Young-diagram inequalities for the SU(4) distorted diamond chain

For each n ∈ ℤ, the sites aₙ, bₙ and cₙ have four states (colours), P swaps two sites, and

H = Σₙ [4 [P(aₙ, bₙ) + P(cₙ, aₙ₊₁)] + 8 P(bₙ, cₙ) + P(aₙ, cₙ) + P(bₙ, aₙ₊₁)].

Bound the ground-state energy per cell, e, in exact rationals.

Bounds and percentage ranges are rounded outwards (lower ends down, upper ends up), but values after ≈ are rounded to the nearest. The gap and percentages come from the printed bounds.

Averaged over n, let x = ⟨P(aₙ, bₙ) + P(cₙ, aₙ₊₁)⟩/2, y = ⟨P(bₙ, cₙ)⟩ and z = ⟨P(aₙ, cₙ) + P(bₙ, aₙ₊₁)⟩/2, so that e = 8x + 8y + 2z. A block here is two groups of sites, with one coupling inside each and one between them. The sum P(A) of all swaps in a group equals Σ(column − row) over the boxes of its Young diagram, which has at most four rows and is written by row lengths. The swaps across are P(A; B) = P(A ∪ B) − P(A) − P(B), and α⊗β → γ gives the diagrams of A, B and A ∪ B. A block's lowest level, averaged over its images under the lattice's symmetries, is a linear inequality on the means, and a linear program combines these.

Single bonds give x ≥ −1, y ≥ −1 and z ≥ −1, so e ≥ −8 − 8 − 2 = −18. Such blocks of three or four gain nothing in x, y and z alone.

Blocks of up to five sites:
- 2P(a₁, c₁; b₁) − P(a₁, c₁) is least for [11]⊗[1] → [111], at 2(−3 + 1) − (−1) = −3, tied with [2]⊗[1] → [21], so 2x + 2y − z ≥ −3.
- P(b₁, c₁, b₂, c₂; a₂) is least for [211]⊗[1] → [2111], at −5 + 2 = −3, so x + z ≥ −3/2 (the last optimum had −2).
Then e = 2(2x + 2y − z) + 4(x + z) + 4y ≥ −6 − 6 − 4 = −16. An optimal point is x = −5/6, y = −1, z = −2/3. Such blocks of six gain nothing in x, y and z alone.

Bring in the uncoupled p = ⟨P(cₙ, bₙ₊₁)⟩, q = ⟨P(aₙ, aₙ₊₁)⟩ and r = ⟨P(bₙ, bₙ₊₁) + P(cₙ, cₙ₊₁)⟩/2, which must cancel in the end:
- P(a₁, b₁, b₂, c₂; c₁, a₂) is least for [211]⊗[2] → [2211], at −5 + 2 − 1 = −4, tied with [22]⊗[11] → [2211], [22]⊗[2] → [222] and [31]⊗[11] → [3111], so x + y + 3z + p + q + r ≥ −4.
- 2P(a₁, a₂; b₁) − P(a₁, a₂) is least for [11]⊗[1] → [111], at 2(−3 + 1) − (−1) = −3, tied with [2]⊗[1] → [21], so 2x + 2z − q ≥ −3.
- 2P(b₁, b₂; a₂) − P(b₁, b₂) is least for [11]⊗[1] → [111], at 2(−3 + 1) − (−1) = −3, tied with [2]⊗[1] → [21], so 2x + 2z − r ≥ −3.
- 2P(c₁, b₂; a₂) − P(c₁, b₂) is least for [11]⊗[1] → [111], at 2(−3 + 1) − (−1) = −3, tied with [2]⊗[1] → [21], so 4x − p ≥ −3.
Then e = (38/23)(2x + 2y − z) + (12/23)(x + y + 3z + p + q + r) + (12/23)(2x + 2z − q) + (12/23)(2x + 2z − r) + (12/23)(4x − p) + (96/23)y ≥ −114/23 − 48/23 − 36/23 − 36/23 − 36/23 − 96/23 = −366/23 ≈ −15.9130. An optimal point is x = −19/23, y = −1, z = −15/23, p = −7/23, q = 1/23, r = 1/23.

All two-group blocks of up to six among seven consecutive sites (ordered a₁, b₁, c₁, a₂, …), with 12 unknowns, give e ≥ −998/63 ≈ −15.8413 from 9 inequalities, a separate certificate that is not printed. The uncoupled p, q and r were picked with hindsight, by trying subsets of the means in this program's certificate.

From above, take products of antisymmetrized blocks. A swap is −1 inside one, and between blocks its mean is the chance of equal colours. Periods of 1, 2, 3 and 4 cells were searched.
- Single sites, repeated every cell: give colour 1 to a₁, colour 2 to b₁ and colour 3 to c₁. Then x = 0, y = 0 and z = 0, so e ≤ 0.
- Pairs, repeated every cell: antisymmetrize b₁c₁ in colours {1, 2}; give colour 3 to a₁. Then x = 0, y = −1 and z = 0, so e ≤ −8.
- Up to four sites, repeated every four cells: antisymmetrize a₁b₁c₁ in colours {1, 2, 3}, a₂b₂c₂a₃ in a singlet, b₃c₃a₄ in colours {1, 2, 3} and b₄c₄ in colours {1, 4}. Then x = (−4×1 + 2×1/4 + 2×1/6)/8 = −19/48, y = −1 and z = (−4×1 + 2×1/4 + 2×1/6)/8 = −19/48, so e ≤ −287/24 ≈ −11.9583.

Numerically, weighted clusters of 8 sites certify e ≥ −15.164 (2 s for the best cluster tried), and a matrix-product state of bond dimension 32 certifies e ≤ −14.455 (4 s). The gap between the rational bounds −998/63 (from all two-group blocks) and −287/24 is 3.88, about 20% of the best upper bound's depth below the infinite-temperature energy of 4.5. By the numerical bounds, the rational lower bound's own error is 17 to 36% of that gap.

The matrix-product state has x = −0.70372, y = −0.97218, z = −0.52435, p = 0.03598, q = 0.09370 and r = 0.19947 (uncertified). Its excess over −366/23, which includes its own error, is the sum of each inequality's slack times its multiplier:

inequality | slack | multiplier | product
2x + 2y − z ≥ −3 | 0.17255 | 38/23 | 0.2851
x + y + 3z + p + q + r ≥ −4 | 1.08020 | 12/23 | 0.5636
2x + 2z − q ≥ −3 | 0.45016 | 12/23 | 0.2349
2x + 2z − r ≥ −3 | 0.34439 | 12/23 | 0.1797
4x − p ≥ −3 | 0.14914 | 12/23 | 0.0778
y ≥ −1 | 0.02782 | 96/23 | 0.1161

These products, from the rounded means, add up to 1.4572.

With coupling J on the z bonds, e = 8x + 8y + 2Jz. Keep to coupled pairs. Other blocks then matter too:
- 2P(a₁, b₁; c₁) − P(a₁, b₁) is least for [11]⊗[1] → [111], at 2(−3 + 1) − (−1) = −3, tied with [2]⊗[1] → [21], so −x + 2y + 2z ≥ −3.

J | optimal x, y, z | e ≥
0 to 4 | −5/6, −1, −2/3 | −44/3 − (4/3)J
4 to 10 | −2/3, −1, −5/6 | −40/3 − (5/3)J
10 to 32 | −1/2, −3/4, −1 | −10 − 2J